Closing an energy window from both sides: 5 electrons in 6 orbitals of the radical [BH2][Ge]=[O] with its Ge–O bond stretched to 2.65 Å

The radical BGeH₂O (SMILES [BH2][Ge]=[O]), with its Ge–O bond stretched from 1.59 to 2.65 Å. Its heavy atoms lie in the xy plane. Bond lengths in Å: B–Ge 1.98. We keep 5 electrons in 6 localized ROHF/def2-SVP orbitals of the doublet, and freeze the other 42. Filled in the mean field: 1 = σ(B–Ge), 2 = s(Ge). Half filled: 3 = π(B–Ge). Empty: 4 = pz(Ge), 5 = σ*(Ge–O), 6 = σ*(B–Ge).

H = Σ h_pq E_pq + ½ Σ (pq|rs)(E_pq E_rs − δ_qr E_ps), where E_pq = a_p†a_q + b_p†b_q, and a and b annihilate up and down electrons. Our bounds are for this finite model, defined by these rounded integrals, with h_pq = h_qp, (pq|rs) = (qp|rs) = (rs|pq) and all others zero. Repulsion integrals under 10 were replaced by their mean field. All energies are in millihartree.
h11 = −1941, h22 = −1743, h33 = −1502, h44 = −1494, h55 = −984, h66 = −1225, h12 = −177, h13 = 9, h15 = 60, h16 = 58, h23 = −13, h25 = −127, h26 = 95, h35 = 53, h36 = −4, h56 = 59
(11|11) = 516, (11|22) = 280, (11|33) = 336, (11|44) = 313, (11|55) = 186, (11|66) = 435, (22|22) = 420, (22|33) = 298, (22|44) = 349, (22|55) = 295, (22|66) = 287, (33|33) = 315, (33|44) = 293, (33|55) = 200, (33|66) = 310, (44|44) = 364, (44|55) = 213, (44|66) = 299, (55|55) = 704, (55|66) = 188, (66|66) = 411
(12|12) = 15, (13|13) = 38, (14|14) = 17, (15|15) = 18, (16|16) = 88, (23|23) = 43, (24|24) = 65, (25|25) = 47, (26|26) = 30, (34|34) = 16, (35|35) = 18, (36|36) = 17, (46|46) = 18
(11|12) = 35, (11|13) = −11, (11|15) = −42, (11|16) = 43, (11|25) = 28, (11|26) = −51, (11|35) = −26, (11|56) = −16, (22|16) = −56, (22|25) = 43, (22|26) = 23, (22|56) = 14, (33|12) = 21, (33|15) = −18, (33|16) = −12, (33|23) = 13, (33|25) = 28, (33|26) = −23, (33|35) = −21, (44|12) = 20, (44|15) = −13, (44|16) = −43, (44|25) = 43, (44|26) = −14, (44|35) = −18, (55|12) = −32, (55|13) = 12, (55|15) = 74, (55|16) = −27, (55|23) = −42, (55|25) = −109, (55|26) = 25, (55|35) = 73, (55|56) = 21, (66|12) = 21, (66|15) = −33, (66|16) = 48, (66|25) = 30, (66|26) = −33, (66|35) = −21, (66|56) = −13
(12|26) = −19, (13|23) = 18, (13|36) = −10, (14|24) = 18, (14|46) = −16, (15|16) = −11, (15|23) = −11, (15|25) = −20, (15|35) = 14, (16|56) = −13, (23|36) = −13, (24|45) = 16, (24|46) = −17, (25|35) = −24

We want a narrow window on the energy E of the lowest doublet. Is the lower bound or the trial state more at fault? The variational 2-RDM (two-electron reduced density matrix) lower bound, or bootstrap, is a semidefinite program. Its unknowns are the one- and two-body moments (expectation values), and it minimizes ⟨H⟩ under conditions that the true state meets. The moments that it finds, the minimizer, need not be those of any state. They can be taken real, and averaged over spin rotations and the changes of orbitals' signs that leave H unchanged. For an open shell, averaging over rotations makes the program smaller but the bound weaker. We start with the sum rules ⟨N⟩ = 5, ⟨E_pq N⟩ = 5⟨E_pq⟩ and ⟨S²⟩ = ¾, and with ⟨O†O⟩ ≥ 0 for every O that removes two electrons (the P condition), adds two (Q) or moves one (G). At each step we try further conditions, going on to larger ones, up to a limit, if none gains much. We shortlist them by their results, and from that list keep the cheapest that gains at least nine tenths as much as the best. We then try some larger trial states, and take the smallest that would gain more than that condition did. As if full CI were out of reach, we allow at most 178 coefficients.

For orbital 1, say, α1 = a1†a1, β1 = b1†b1, α1′ = 1 − α1, n1 = E11, m1 = 2 − n1, q1 = n1 − 1, S1 is its spin, and s1 and d1 project on single and double occupation. A configuration lists the number of electrons in each orbital. The upper bound comes from a cheap configuration-interaction (CI) trial state, here CI in the configurations 221000, 201200, 021002, 201020 and 111200, at −5671.846. Its main configurations, with their weights rounded down, are 221000 98.3%, 201200 1.0%, 021002 0.44%, 201020 0.13%, 111200 0.02%. We start from the minimizer's likeliest configuration, and add others, now and later, in order of their gains in perturbation theory. Numbers are computed in floating point unless they are called proved. Proved bounds are rounded outwards. Unproved energies and gains can be off by 1 in their last digit, as we round them so that they add up. Working uses the printed numbers, an expectation value given without working uses the unrounded moments, and a 0 may be a small number rounded.

Step 1. P, Q and G give −5683.813, which leaves a gap of 11.967. We show a few of the moments, rounded, in units of 10⁻⁴. We mostly pick ones that differ a lot from the trial state's, or that a test below depends on.
moment | meaning | trial state | minimizer
d4 | pz(Ge) doubly occupied | 109 | 152
d6 | σ*(B–Ge) doubly occupied | 44 | 89
n5 | electrons in σ*(Ge–O) | 27 | 289
s3 | π(B–Ge) singly occupied | 10000 | 9863
S3·S4 | spin correlation of π(B–Ge) and pz(Ge) | 0 | 64
S3·S6 | spin correlation of π(B–Ge) and σ*(B–Ge) | 0 | −40
E61² | a pair from σ(B–Ge) to σ*(B–Ge) | −1322 | −1753
Against the trial state, the minimizer changes the terms of H that move no electrons by +21.51. Among the others, it saves most on moving a pair from σ(B–Ge) to σ*(B–Ge) (−3.79), then an electron from s(Ge) to σ*(B–Ge) (−3.54), then an electron from σ(B–Ge) to s(Ge) (−3.11).

Erdahl's T1 condition is ⟨O†O + OO†⟩ ≥ 0 for any sum O of products of three annihilators. The three-body terms cancel. T2 is like T1, but for products of a creator followed by two annihilators. The negative eigenvalues of the whole T1 matrix, over spin orbitals, add up to −1247 in those units, with most weight on products of the orbitals 136 (16%), 234 (14%), 146 (11%) and 245 (8%). Those of T2 add up to −5367, led by 2†16 (7%), 2†23 (5%), 6†36 (5%) and 2†25 (4%).

To find the numbered tests, we scan thousands of simple inequalities at the minimizer, and pick a few that it breaks, favouring short ones with a large estimated gain.

(1) An odd number of electrons in π(B–Ge) leaves a net spin. With Y = q3 and T = S3 − 2 S4, Y + 2Tz is odd, so its square is at least 1, and averaging over rotations gives 3Y² + 4T² ≥ 3.
⟨Y²⟩ = ⟨1 − s3⟩ = 10000 − 9863 = 137
⟨T²⟩ = ⟨¾ s3 + 3 s4 − 4 S3·S4⟩ = ¾(9863) + 3(5) − 4(64) ≈ 7156
⟨3Y² + 4T² − 3⟩ = 3(137) + 4(7156) − 30000 = −965, which is impossible. The trial state gives 0.

(2) The spin of σ*(B–Ge) can't pair fully with π(B–Ge) and σ*(Ge–O) at once. They have spin j ≤ 1, and its product with a spin ½ is at least −(j + 1)/2. So S6·(S3 + S5) ≥ −s6.
⟨s6 + S3·S6 + S5·S6⟩ = 14 + (−40) + (−11) = −37, which is impossible. The trial state gives 0.

Braces limit O to some orbitals. Three sets in braces give the orbitals for each of O's three factors. Doublet or quartet limits O to that spin. We can ask that a few orbitals have a positive reduced density matrix, with only the electron numbers and spins that the other orbitals can complete. Its higher moments are new unknowns, shared with any other condition on those orbitals.
A condition's cost is its number of Lagrange multipliers: one for an equation or inequality, and r(r + 1)/2 for each spin block with r rows, which makes 2034 for P, Q and G. Its least eigenvalue is that of its matrix at the current minimizer, in the moments' units, with a row for each distinct product of operators. Its gain is the rise in the bound when we add it and solve again. A density matrix has a row for each allowed state. Higher moments are chosen to make the least eigenvalue as large as possible, even where kept conditions share them.
To search for good orbitals for a type of condition, we estimate the gains of many choices, solve with up to three of the most promising, and list the best. Other candidates may just take the orbitals of a numbered test. In all we solve with 15 conditions, and list 7.
condition | cost | least eigenvalue | gain
(1) alone | 1 | – | 0.158
(2) alone | 1 | – | 0.129
density matrix of {3,4} | 15 | −32 | 0.235
T2 on {3,4} | 39 | −84 | 0.226
quartet T1 on {1,2,4,5,6} | 55 | −23 | 0.226
density matrix of {1,2,6} | 104 | −2.8 | 1.475
T2 on {2,6}†{3}{1,2,3,6} | 126 | −83 | 0.824
We keep the density matrix of {1,2,6}, and the gap falls to 10.492.

We can also lower the upper bound. The trial state has 6 coefficients, one for each spin-adapted configuration, and we try some with more.
trial state | coefficients | fall in energy
CI with a fixed number of electrons in each group of orbitals (2 in {1,6}, 2 in {2,4}, 1 in {3,5}) | 34 | −1.454
multireference CISD (up to two electrons moved from 221000 or 201200) | 130 | 6.039
multireference CISD (up to two electrons moved from 221000, 201200 or 021002) | 168 | 6.125
CISDT (up to three electrons moved from 221000) | 172 | 5.976
We move to multireference CISD (up to two electrons moved from 221000 or 201200), at −5677.885, and the gap falls to 4.453.

Step 2.
moment | meaning | trial state | minimizer
q3 | excess electrons in π(B–Ge) | −9 | −114
s3 | π(B–Ge) singly occupied | 9961 | 9842
S1·S4 | spin correlation of σ(B–Ge) and pz(Ge) | 0 | 5
S3·S4 | spin correlation of π(B–Ge) and pz(Ge) | 0 | 53
E62 | an electron from s(Ge) to σ*(B–Ge) | −59 | −65

The negative eigenvalues of T1 add up to −961, led by 245 (17%), 136 (14%), 234 (14%) and 135 (6%). Those of T2 add up to −4217, led by 2†25 (6%), 2†23 (5%), 2†16 (4%) and 3†24 (4%).

(3) While pz(Ge) holds one electron, the other orbitals have spin 0 or 1, to make ½ in all. Then S4·S = ½(S² + S4² − (S − S4)²) is ¾ or −¼. So S4·S ≤ ¾ s4.
⟨S4·S⟩ = ⟨¾ s4 + S1·S4 + S2·S4 + S3·S4 + S4·S5 + S4·S6⟩ = ¾(4) + 5 + 0 + 53 + (−5) + 0 = 56
⟨¾ s4 − S4·S⟩ = ¾(4) − 56 = −53, which is impossible. The trial state gives 0.

(4) The spin of π(B–Ge) can couple to pz(Ge) only while that holds one electron, and S3·S4 is −¾ in a singlet and ¼ in a triplet. So S3·S4 ≤ ¼ s4.
⟨¼ s4 − S3·S4⟩ = ¼(4) − 53 = −52, which is impossible. The trial state gives 0.

T2′ extends T2 by letting each of its two squares add its own single annihilators, on any of the same orbitals, to O.
We solve with 26 conditions, and list 9. From a long list like this one we also drop some at random, but never the best of all.
condition | cost | least eigenvalue | gain
(4) alone | 1 | – | 0.172
(3) alone | 1 | – | 0.168
(3) for every choice of orbitals | 6 | – | 0.349
density matrix of {3,4} | 15 | −26 | 0.172
T2 on {2,6}†{3}{1,2,3,6} | 126 | −53 | 0.371
quartet T2 on {1,2,3,5} | 300 | −43 | 0.634
T1 on {1,4}{3,5,6}{1,2,3,5} | 823 | −71 | 1.178
T1 on {1,2,3,5,6} | 875 | −62 | 0.949
T2′ on {1,2,5}†{1,2}{1,3,5} | 981 | −45 | 0.483
We keep T1 on {1,4}{3,5,6}{1,2,3,5}, and the gap falls to 3.275.

trial state | coefficients | fall in energy
the same CI with 001022, 011012 and 101021 added | 135 | 0.082
the same CI with 001022, 011012, 101021, 012020, 010022, 102020, 110021 and 020021 added | 141 | 0.126
multireference CISD (up to two electrons moved from 221000, 201200 or 021002) | 168 | 0.086
The condition gained more, so the trial state stays.

Step 3.
moment | meaning | trial state | minimizer
d6 | σ*(B–Ge) doubly occupied | 54 | 66
n5 | electrons in σ*(Ge–O) | 195 | 292
m2q3 | holes in s(Ge) times excess electrons in π(B–Ge) | −6 | −129
E62 | an electron from s(Ge) to σ*(B–Ge) | −59 | −55
E32² | a pair from s(Ge) to π(B–Ge) | 0 | 14
Against the trial state, the minimizer changes the terms of H that move no electrons by +7.06. Among the others, it saves most on moving an electron from s(Ge) to σ*(B–Ge) (−1.64), then an electron from σ(B–Ge) to s(Ge) (−1.29), then a pair from s(Ge) to pz(Ge) (−0.98).

The negative eigenvalues of T1 add up to −444, led by 124 (23%), 225 (12%), 126 (12%) and 335 (8%). Those of T2 add up to −2679, led by 4†25 (5%), 6†24 (4%), 2†25 (4%) and 5†16 (4%).

(5) An orbital that is empty or doubly occupied acts as a spin ½ (Anderson's pseudospin), which adding a pair flips. W = ¼[(n2 − 1)(n3 − 1) + (E23² + E32²)] is a product of the pseudospins of s(Ge) and π(B–Ge). It is ¼ or −¾ if neither is singly occupied, and otherwise 0. So W ≤ ¼(1 − s3).
⟨¼(1 − s3) − W⟩ = ⟨¼ − ¼ q3 − ¼ s3 + ¼ m2q3 − ½ E32²⟩ = 2500 − ¼(−43) − ¼(9927) + ¼(−129) − ½(14) = −10.25, which is impossible. The trial state gives 10.5. Mixing in 10.25/20.75 ≈ 49% of the trial state would repair it, so alone it can close at most that much of the gap.

(6) This tests the amplitude for moving an electron from s(Ge) to σ*(B–Ge) with the T2 operators u = b6†a5a6, v = b3†a1a6 and w = b6†a2a5, writing (u,v) for ⟨u†v + vu†⟩.
(u,u) = ⟨α5α6β6′ + α5′α6′β6⟩ = ⟨½ n6 − d6 + ⅔ S5·S6⟩ = ½(157) − 66 + ⅔(−15) = 2.5
(v,v) = ⟨α1β3′α6 + α1′β3α6′⟩ = ⟨¼ m1 + ¼ n6 + ¼ m1q3 − ¼ m1n6 − ¼ q3n6 + ⅓ S1·S3 + ⅓ S1·S6 + ⅓ S3·S6⟩ = ¼(244) + ¼(157) + ¼(−31) − ¼(267) − ¼(−59) + ⅓(6) + ⅓(2) + ⅓(−13) ≈ 39
(w,w) = ⟨α2α5β6′ + α2′α5′β6⟩ = ⟨½ n5 − ¼ m2n5 + ¼ m2n6 − ¼ n5n6 + ⅓ S2·S5 + ⅓ S2·S6 + ⅓ S5·S6⟩ = ½(292) − ¼(393) + ¼(92) − ¼(67) + ⅓(−22) + ⅓(−2) + ⅓(−15) = 41
(u,v) = ⟨−a5†b3†b6a1⟩ = ⟨−⅙ E31E56 − ⅓ E51E36⟩ = −⅙(−21) − ⅓(43) ≈ −10.8
(u,w) = ⟨−a6†a2α5 + a6†a2β6⟩ = ⟨½ E62n6 − ⅙ E62n5 + ⅙ E52E65⟩ = ½(0) − ⅙(−56) + ⅙(18) ≈ 12.3
(v,w) = 0
For O = 4u + v − w, (O,O) = 16(2.5) + 39 + 41 + 8(−10.8) − 8(12.3) − 2(0) ≈ −65, which is impossible. The trial state gives 98. So alone it can close at most 65/163 ≈ 40% of the gap.

We solve with 23 conditions, and list 9.
condition | cost | least eigenvalue | gain
(5) alone | 1 | – | 0.011
(6) alone | 1 | – | 0.031
(6) with any coefficients | 6 | −3.9 | 0.031
quartet T1 | 210 | −12 | 0.052
T2 on {2,3,6} | 423 | −23 | 0.094
T1 on {1,2,3,5,6} | 875 | −33 | 0.429
T2 on {1,2,5,6}†{2,6}{1,2,3,5,6} | 2486 | −30 | 0.516
all of T1 | 2695 | −42 | 0.902
T2′ on {1,2,3,6} | 2928 | −54 | 0.782
We keep all of T1, and the gap falls to 2.373.

trial state | coefficients | fall in energy
the same CI with 001022, 011012 and 101021 added | 135 | 0.082
the same CI with 001022, 011012, 101021, 012020, 010022, 102020, 110021 and 020021 added | 141 | 0.126
multireference CISD (up to two electrons moved from 221000, 201200 or 021002) | 168 | 0.086
The condition gained more, so the trial state stays.

Step 4. The unit is now 10⁻⁵.
moment | meaning | trial state | minimizer
d6 | σ*(B–Ge) doubly occupied | 537 | 640
n5 | electrons in σ*(Ge–O) | 1954 | 2549
m1n4 | holes in σ(B–Ge) times electrons in pz(Ge) | 183 | 992
E62 | an electron from s(Ge) to σ*(B–Ge) | −586 | −668
E32E63 | electrons from s(Ge) to π(B–Ge) and from π(B–Ge) to σ*(B–Ge) | 2919 | 6723

The whole T1 matrix has hardly any negative part. The negative eigenvalues of T2 add up to −9772, led by 6†36 (7%), 2†23 (7%), 2†25 (6%) and 2†16 (5%).

(7) This tests the amplitude for moving an electron from s(Ge) to σ*(B–Ge) with the T2 operators u = b6†a3a6, v = b6†a2a6 and w = b3†a3a6.
(u,u) = ⟨α3α6β6′ + α3′α6′β6⟩ = ⟨½ n6 − d6 + ⅔ S3·S6⟩ = ½(1472) − 640 + ⅔(−147) = −2, which is already impossible
(v,v) = ⟨α2α6β6′ + α2′α6′β6⟩ = ⟨½ n6 − d6 + ⅔ S2·S6⟩ = ½(1472) − 640 + ⅔(−14) ≈ 87
(w,w) = ⟨α3β3′α6 + α3′β3α6′⟩ = ⟨½ s3 + ⅔ S3·S6⟩ = ½(99284) + ⅔(−147) = 49544
(u,v) = ⟨a3†a2α6 − a3†a2β6⟩ = ⟨−⅙ E32n6 − ⅓ E62E36⟩ = −⅙(272) − ⅓(−107) ≈ −9.7
(u,w) = ⟨b6†b3 − b6†b3α3 − b6†b3α6⟩ = ⟨−½ E63n6 + ½ E63m3⟩ = −½(−24) + ½(1643) = 833.5
(v,w) = ⟨−a3†b6†b3a2⟩ = ⟨−⅙ E62 − ⅙ E62q3 − ⅓ E32E63⟩ = −⅙(−668) − ⅙(150) − ⅓(6723) ≈ −2155
For O = 19u − 16v − w, (O,O) = 361(−2) + 256(87) + 49544 − 608(−9.7) − 38(833.5) + 32(−2155) ≈ −23641, which is impossible. The trial state gives 61028.

We solve with 8 conditions, and list 6.
condition | cost | least eigenvalue | gain
(7) with any coefficients | 6 | −38 | 0.011
(7) for every choice of orbitals | 120 | – | 0.011
quartet T1 | 210 | 0 | 0.000
density matrix of {1,2,3,6} | 846 | −6.1 | 1.179
T2′ on {1,2,3,6} | 2928 | −283 | 0.682
T2 on {1,2,5,6}†{1,3,5}{2,3,5,6} | 3906 | −314 | 0.793
We keep the density matrix of {1,2,3,6}, and the gap falls to 1.194.

trial state | coefficients | fall in energy
the same CI with 001022, 011012 and 101021 added | 135 | 0.082
the same CI with 001022, 011012, 101021, 012020, 010022, 102020, 110021 and 020021 added | 141 | 0.126
multireference CISD (up to two electrons moved from 221000, 201200 or 021002) | 168 | 0.086
The condition gained more, so the trial state stays.

Step 5. The unit is now 10⁻⁴.
moment | meaning | trial state | minimizer
d4 | pz(Ge) doubly occupied | 112 | 121
q3 | excess electrons in π(B–Ge) | −9 | −44
s3 | π(B–Ge) singly occupied | 9961 | 9914
S3·S4 | spin correlation of π(B–Ge) and pz(Ge) | 0 | 13
E51E32 | electrons from σ(B–Ge) to σ*(Ge–O) and from s(Ge) to π(B–Ge) | 322 | 635
Against the trial state, the minimizer changes the terms of H that move no electrons by +3.26. Among the others, it saves most on moving two electrons from σ(B–Ge) and s(Ge) to π(B–Ge) and σ*(Ge–O) (−0.69), then a pair from σ(B–Ge) to σ*(B–Ge) (−0.45), then a pair from s(Ge) to pz(Ge) (−0.44).

The whole T1 matrix has hardly any negative part. The negative eigenvalues of T2 add up to −514, led by 2†25 (13%), 4†34 (5%), 5†25 (5%) and 5†35 (4%).

(8) W = S4·S5 − 2 S3·S4 vanishes unless pz(Ge) has an unpaired electron. If only orbital 5 has one too, W ≥ −¾, and if only 3 has, W ≥ −½. If both have, W is −¼ in the quartet and ¼ ± ½√7 in the doublets. So, rounding down, W ≥ −(9/8) s4.
⟨(9/8) s4 + S4·S5 − 2 S3·S4⟩ = (9/8)(11) + (−1) − 2(13) ≈ −14.6, which is impossible. The trial state gives 0.

We solve with 9 conditions, and list 6.
condition | cost | least eigenvalue | gain
density matrix of {3,4,5} | 104 | −1.4 | 0.037
(8) for every choice of orbitals | 120 | – | 0.010
quartet T1 | 210 | 0 | 0.000
density matrix of {1,2,3,5} | 846 | −0.58 | 0.515
quartet T2 on {1,2,3,5,6} | 1275 | −13 | 0.224
T2 on {1,2,5,6}†{1,3,5}{2,3,5,6} | 3906 | −13 | 0.174
We keep the density matrix of {1,2,3,5}, and the gap falls to 0.679.

trial state | coefficients | fall in energy
the same CI with 001022, 011012 and 101021 added | 135 | 0.082
the same CI with 001022, 011012, 101021, 012020, 010022, 102020, 110021 and 020021 added | 141 | 0.126
multireference CISD (up to two electrons moved from 221000, 201200 or 021002) | 168 | 0.086
The condition gained more, so the trial state stays.

Step 6.
moment | meaning | trial state | minimizer
d4 | pz(Ge) doubly occupied | 112 | 119
s3 | π(B–Ge) singly occupied | 9961 | 9931
S3·S4 | spin correlation of π(B–Ge) and pz(Ge) | 0 | 15
E42² | a pair from s(Ge) to pz(Ge) | −2040 | −2091
E61² | a pair from σ(B–Ge) to σ*(B–Ge) | −1382 | −1419

The whole T1 matrix has hardly any negative part. The negative eigenvalues of T2 add up to −201, led by 4†34 (19%), 4†24 (6%), 4†45 (6%) and 5†25 (5%).

(9) This tests the spins and occupations of π(B–Ge) and pz(Ge) with the T2 operators u = E43a4, v = n4a3 and w = E45a4.
(u,u) = ⟨n4 − d4 − 2 S3·S4⟩ = 244 − 119 − 2(15) = 95
(v,v) = ⟨n4 + 2 d4⟩ = 244 + 2(119) = 482
(w,w) = ⟨n4 − d4 − 2 S4·S5⟩ = 244 − 119 − 2(−4) = 133
(u,v) = ⟨−½ n4 − d4⟩ = −½(244) − 119 = −241
(u,w) = ⟨½ E53n4 + E43E54⟩ = ½(46) + (−16) = 7
(v,w) = 0
For O = 14u + 7v − w, (O,O) = 196(95) + 49(482) + 133 + 196(−241) − 28(7) − 14(0) = −5061, which is impossible. The trial state gives 112.

We solve with 13 conditions, and list 9.
condition | cost | least eigenvalue | gain
T2 on {4}†{3}{4} | 4 | −18 | 0.040
T2 on {4}†{4}{3,5} | 13 | −19 | 0.040
T2 on {3,4,5} | 423 | −19 | 0.040
T2 on {1,3,4} | 423 | −18 | 0.040
density matrix of {1,3,4,6} | 846 | −0.52 | 0.050
quartet T2 on {1,2,3,5,6} | 1275 | −2.9 | 0.020
quartet T2 | 4095 | −4.9 | 0.046
all of T2 | 27531 | −21 | 0.194
all of T2′ | 30201 | −22 | 0.438
The last addition has cut the gain of quartet T2 on {1,2,3,5,6} from 0.224 to 0.020. We keep all of T2′, and the gap falls to 0.241.

trial state | coefficients | fall in energy
the same CI with 001022, 011012 and 101021 added | 135 | 0.082
the same CI with 001022, 011012, 101021, 012020, 010022, 102020, 110021 and 020021 added | 141 | 0.126
multireference CISD (up to two electrons moved from 221000, 201200 or 021002) | 168 | 0.086
The condition gained more, so the trial state stays.

We stop here, as the gap is under 0.3.

These six additions cost 35515. Leaving out each addition in turn would lose 0.000, 0.000, 0.000, 0.020, 0.022 and 0.438. So all of T1, for one, could now be dropped. For comparison, with the last trial state, P, Q and G would leave 2.893 with all of T1 at a cost of 2695, or 0.276 with all of T2′ at a cost of 30201.

For the member of the multiplet with Sz = S, which S₊ annihilates, instead of the average over rotations, P, Q and G alone would cost 5772 and leave an energy gap of 2.682.

For the conditions that we kept, the Lagrange multipliers write H as a constant plus terms with nonnegative expectation values (a sum-of-squares certificate, too long to print). Rounding them and the trial state, checking in exact arithmetic and rounding the result outwards proves −5678.127 ≤ E ≤ −5677.885.
Evaluating the certificate in the trial state shows where the remaining gap is, rounded so as to add up: 0.018 in P, 0.021 in Q, 0.001 in all of T1, 0.029 in the density matrix of {1,2,3,6}, 0.024 in the density matrix of {1,2,3,5} and 0.148 in all of T2′. The other conditions have under 0.001 each. Full CI, which is affordable here, gives −5678.028, so 0.143 of the gap is the trial state's own error.